Handy–Bessis bounds for the potential 2/r⁶ − 4/r (three dimensions, ℓ = 3)

A particle in three dimensions has H = ½p² + V(r), with V = 2/r⁶ − 4/r and ħ = m = 1. Its angular momentum is ℓ = 3. The continuous spectrum starts at 0. Bound the lowest level of this sector, E₀.

Bounds, including derived ones, are rounded outwards (lower ones down, upper ones up). Widths and widening factors come from the printed numbers.

The reduced radial function u obeys −0.5u″ + Uu = Eu, with U = 2r⁻⁶ + 6r⁻² − 4r⁻¹, and vanishes at the origin faster than any power. The lowest state has no node, so μₜ = ∫rᵗu dr are the moments of a positive measure. For a test function h, (H − E)h = R with
  R = −0.5h″ + (−4r⁻¹ + 6r⁻² + 2r⁻⁶ − E)h.
At E = E₀, ∫Ru dr = 0. Taking h = rᵗ for any integer t gives
  −Eμₜ − 4μₜ₋₁ − 0.5(t + 3)(t − 4)μₜ₋₂ + 2μₜ₋₆ = 0
With μ₀ = 1, in terms of E, μ₁, μ₋₁, μ₋₂, μ₋₃ and μ₋₄,
  μ₋₆ = 0.5E + 2μ₋₁ − 3μ₋₂
  μ₋₇ = 0.5Eμ₋₁ + 2μ₋₂ − 2.5μ₋₃
  μ₋₅ = 2 + 0.5Eμ₁ − 3μ₋₁
  μ₋₈ = 0.5Eμ₋₂ + 2μ₋₃ − 1.5μ₋₄

Their Hankel matrix must be positive, also when weighted by r. Where that fails, some h has R > 0, which the integral above forbids at E₀. At E = −0.56,
  h = r⁵ + 5000r³ − 90000r² + 500000r − 630000 + 300000r⁻¹
  h″ = 20r³ + 30000r − 180000 + 600000r⁻³
  R = 0.56r⁵ − 4r⁴ + 2796r³ − 70400r² + 655000r − 2802800 + 5688002r⁻¹ − 4980000r⁻² + 1510000r⁻³ − 180000r⁻⁴ + 1000000r⁻⁵ − 1260000r⁻⁶ + 600000r⁻⁷
R is positive for r > 0, with minimum 710 at r ≈ 3.40. As h > 0 too, the local energy E + R/h exceeds E, and E₀ > −0.56 (Barta).
At E = −0.53,
  h = r⁶ − 40r⁵ + 600r⁴ − 3800r³ + 6000r² + 27000r − 49700 + 24000r⁻¹ + 3000r⁻²
  h″ = 30r⁴ − 800r³ + 7200r² − 22800r + 12000 + 48000r⁻³ + 18000r⁻⁴
  R = 0.53r⁶ − 25.2r⁵ + 469r⁴ − 4254r³ + 18380r² − 21090r − 104339 + 373440r⁻¹ − 391410r⁻² + 100400r⁻³ + 21000r⁻⁴ + 54000r⁻⁵ − 99400r⁻⁶ + 48000r⁻⁷ + 6000r⁻⁸
R is positive for r > 0, with minimum 12 at r ≈ 3.52. Also h > 0, so E₀ > −0.53.
At E = −0.42,
  h = r⁶ + 1000r⁵ − 20000r⁴ − 100000r³ + 4800000r² − 34000000r + 71000000 − 60000000r⁻¹ + 20000000r⁻²
  h″ = 30r⁴ + 20000r³ − 240000r² − 600000r + 9600000 − 120000000r⁻³ + 120000000r⁻⁴
  R = 0.42r⁶ + 416r⁵ − 12409r⁴ + 34000r³ + 2416000r² − 33780000r + 189820002 − 513198000r⁻¹ + 674360000r⁻² − 380200000r⁻³ + 69600000r⁻⁴ − 68000000r⁻⁵ + 142000000r⁻⁶ − 120000000r⁻⁷ + 40000000r⁻⁸
R is positive for r > 0, with minimum 14000 at r ≈ 6.81. Here h changes sign at r ≈ 1.36 and 8.26. Kept only where h < 0, so that hR < 0, the test function is a trial state of energy below E, so E₀ < −0.42.
The table has the best bounds found as more moments are used, each with an exactly checked h. Diagonalization guides the search for E. The interval's width is relative to the first excitation energy in this sector, E₁ − E₀ ≈ 0.179.

moments | matrix size | E₀ | width | seconds
r⁻⁴ to r² | 4 | ≥ −0.794 | — | 0.03
r⁻⁵ to r³ | 5 | ≥ −0.593 | — | 0.03
r⁻⁶ to r⁴ | 6 | ≥ −0.591 | — | 0.03
r⁻⁷ to r⁵ | 7 | [−0.540, −0.356] | 1.0 | 0.08
r⁻⁸ to r⁶ | 8 | [−0.522, −0.442] | 0.45 | 0.07
r⁻⁹ to r⁷ | 9 | [−0.513, −0.481] | 0.18 | 0.09
r⁻¹¹ to r⁹ | 11 | [−0.4995, −0.4941] | 0.030 | 0.1
r⁻¹³ to r¹¹ | 13 | [−0.49613, −0.49549] | 0.0036 | 0.2
r⁻¹⁵ to r¹³ | 15 | [−0.49575, −0.495623] | 7.1×10⁻⁴ | 0.2
r⁻¹⁷ to r¹⁵ | 17 | [−0.495684, −0.495650] | 1.9×10⁻⁴ | 0.3
r⁻²¹ to r¹⁹ | 21 | [−0.49566534, −0.4956640] | 7.5×10⁻⁶ | 0.7

With moments from r⁻¹¹ to r⁹: leaving out the matrix weighted by r widens the interval to [−0.4999, −0.483], by a factor of 3.1.

Let E* be the lowest level for ℓ = 4. With test functions h,
  R = −0.5h″ + (−4r⁻¹ + 10r⁻² + 2r⁻⁶ − E)h
  −Eμₜ − 4μₜ₋₁ − 0.5(t + 4)(t − 5)μₜ₋₂ + 2μₜ₋₆ = 0
  μ₋₆ = 0.5E + 2μ₋₁ − 5μ₋₂
  μ₋₇ = 0.5Eμ₋₁ + 2μ₋₂ − 4.5μ₋₃
  μ₋₅ = 2 + 0.5Eμ₁ − 5μ₋₁
At E = −0.36,
  h = r⁵ + 3000r⁴ − 60000r³ + 200000r² + 2000000r − 4500000 + 3000000r⁻¹
  h″ = 20r³ + 36000r² − 360000r + 400000 + 6000000r⁻³
  R = 0.36r⁵ + 1076r⁴ − 33600r³ + 324000r² − 500000r − 7820000 + 39080002r⁻¹ − 56994000r⁻² + 26880000r⁻³ + 400000r⁻⁴ + 4000000r⁻⁵ − 9000000r⁻⁶ + 6000000r⁻⁷
R is positive for r > 0, with minimum 4500 at r ≈ 5.16. Also h > 0, so E* > −0.36.
At E = −0.23,
  h = r⁵ − 60r⁴ + 1250r³ − 9600r² + 15000r + 20000r⁻¹
  h″ = 20r³ − 720r² + 7500r − 19200 + 40000r⁻³
  R = 0.23r⁵ − 17.8r⁴ + 527.5r³ − 7448r² + 50600r − 146400 + 154602r⁻¹ − 80120r⁻² + 182500r⁻³ − 19200r⁻⁴ + 30000r⁻⁵ + 40000r⁻⁷
R is positive for r > 0, with minimum 110 at r ≈ 13.1. Here h changes sign at r ≈ 2.67 and 14.5, so E* < −0.23.
Moments from r⁻²¹ to r¹⁹ put E* in [−0.31978554, −0.3197844], and E* − E₀ in [0.17587846, 0.17588094].